Band bottom of a rhombohedral array of antidots with space group R3c

A particle in the infinite continuum has H = −∇²/(4π²) + V. The cell is spanned by two unit vectors 120° apart and a perpendicular one of length 2, with extra translations (2/3, 1/3, 1/3) and (1/3, 2/3, 2/3). With centres in fractional coordinates, V = 1.5 in balls of radius 0.11 centred at (0, 0, 0.45) and (0, 0, 0.95); V = 0.6 in balls of radius 0.07 centred at (0, 1/3, 7/30), (0, 1/3, 17/30), (0, 1/3, 0.9), (0, 2/3, 1/15), (0, 2/3, 0.4) and (0, 2/3, 11/15); and V = 0 elsewhere. Bound its least energy E₀.

Bounds are rounded outwards (lower ones down, upper ones up), and each term in a sum's upper bound is rounded up. Percentage widths come from the printed numbers.

The balls fill f = 6×(4π/3)×0.11³/(2×√3/2) ≈ 0.0193133 and 18×(4π/3)×0.07³/(2×√3/2) ≈ 0.0149312 of the cell. So ⟨V⟩ ≈ 0.0379287, its variance is σ² ≈ 0.04739, and 0 ≤ E₀ ≤ 0.03793. Wave vectors are listed in the reciprocal basis, so exp(2πi G·r) is periodic for integers G = (h, j, l) with j + l − h divisible by 3, and |G|² = (4/3)[h² + hj + j² + 0.1875l²]. The ground state is periodic, and every wave but the constant has kinetic energy t = |G|² ≥ 19/12. Temple's bound is ⟨V⟩ − σ²/(19/12 − ⟨V⟩) ≥ 0.0072. Capping all those t at 19/12 lowers H to 19/12 + V minus 19/12 times the projector on the constant. So E is a lower bound if 19/12 + V − E is positive, with harmonic mean at least 19/12. At E = 0.02154 that mean is 1/(0.0193133/(19/12 + 1.47846) + 0.0149312/(19/12 + 0.57846) + 0.9657555/(19/12 − 0.02154)) ≈ 1.583336.

The Fourier coefficients are V(G) = Σ V f F S, where F = 3(sin x − x cos x)/x³ at x = 2π|G| × radius, and S is the mean of exp(−2πi G·r) over the centres. Let w sum |V(G)|² over a set of equivalent G, so that by Parseval the w total σ². Among the first shells, it vanishes for (1, 0, 1), (0, 0, 3) and (0, 2, 1). Off the constant, H ≥ t, so by the Schur complement any E below 19/12 with Σ w/(t − E) ≤ ⟨V⟩ − E is a lower bound. Try E = 0.02991, with F and w calculated from unrounded values:

G | count | t | x | F | S | w | w/(t − 0.02991) ≤
(0, 1, 2) | 6 | 7/3 | 1.06, 0.67 | 0.893, 0.956 | 0.809 + 0.588i, 0 | 0.0040146 | 0.001743
(1, 1, 0) | 6 | 4 | 1.38, 0.88 | 0.822, 0.925 | 1, −0.5 | 0.002318 | 0.000584
(1, 0, 4) | 6 | 16/3 | 1.60, 1.02 | 0.767, 0.901 | 0.309 + 0.951i, 0 | 0.0029651 | 0.000560
(1, 1, 3) | 12 | 6.25 | 1.73, 1.10 | 0.732, 0.884 | 0, 0.824 + 0.268i | 0.0005647 | 0.000091
(2, 0, 2) | 6 | 19/3 | 1.74, 1.11 | 0.728, 0.883 | 0.809 + 0.588i, 0 | 0.0026716 | 0.000424

The remaining 0.034856, or 74% of σ², has t ≥ 91/12 and adds at most 0.004615. The total, 0.008017, is under ⟨V⟩ − E ≥ 0.008018, so E₀ ≥ 0.02991, which beats 0.02154.

Now keep all waves below t = Λ, and write [g] for a function's matrix in them. Schur's bound subtracts ([V²] − [V]²)/(Λ − E) from [V]. Capping the kinetic energy at Λ replaces [V] by [1/(Λ + V − E)]⁻¹ − Λ + E, since a positive g is at least [1/g]⁻¹. Either way, E is a lower bound if t plus that matrix has no eigenvalue below E.

waves | Λ | Ritz (upper) | Schur | capped | width/(⟨V⟩ − E₀) | time
1 | 19/12 | 0.038 | 0.007 | 0.021 | 390% | 4 ms
15 | 4 | 0.0363 | 0.0262 | 0.0286 | 177% | 6 ms
51 | 91/12 | 0.0349 | 0.0310 | 0.0314 | 80% | 15 ms
155 | 16 | 0.03389 | 0.03286 | 0.03290 | 23% | 84 ms
391 | 30.25 | 0.03362 | 0.03326 | 0.03327 | 8.0% | 0.8 s
999 | 667/12 | 0.03357 | 0.03340 | 0.03341 | 3.7% | 13 s

So 0.03341 ≤ E₀ ≤ 0.03357. The table's percentages take ⟨V⟩ − E₀ as 0.0043587. From 155 waves on, the width falls about as Λ^−1.5. The Ritz state has kinetic energy 0.0038, and 1.4% and 1.4% of its weight in the two sets of balls, which fill 1.9% and 1.5%.

Second-order perturbation theory has Σw/t ≈ 0.0017205 + 0.0005795 + 0.0005560 + 0.0000904 + 0.0004218, plus at most 0.004597. Its energy, in [0.02996, 0.03457], isn't placed on either side of E₀ by these bounds.

At other strengths:

V scaled by | ⟨V⟩ | capped, one wave | E₀ from 391 waves
−1 | −0.03793 | −0.18384 | [−0.04447, −0.04393]
0.25 | 0.00948 | 0.00793 | [0.009156, 0.009181]
1 | 0.03793 | 0.02154 | [0.03327, 0.03362]
4 | 0.15171 | 0.03870 | [0.0994, 0.1030]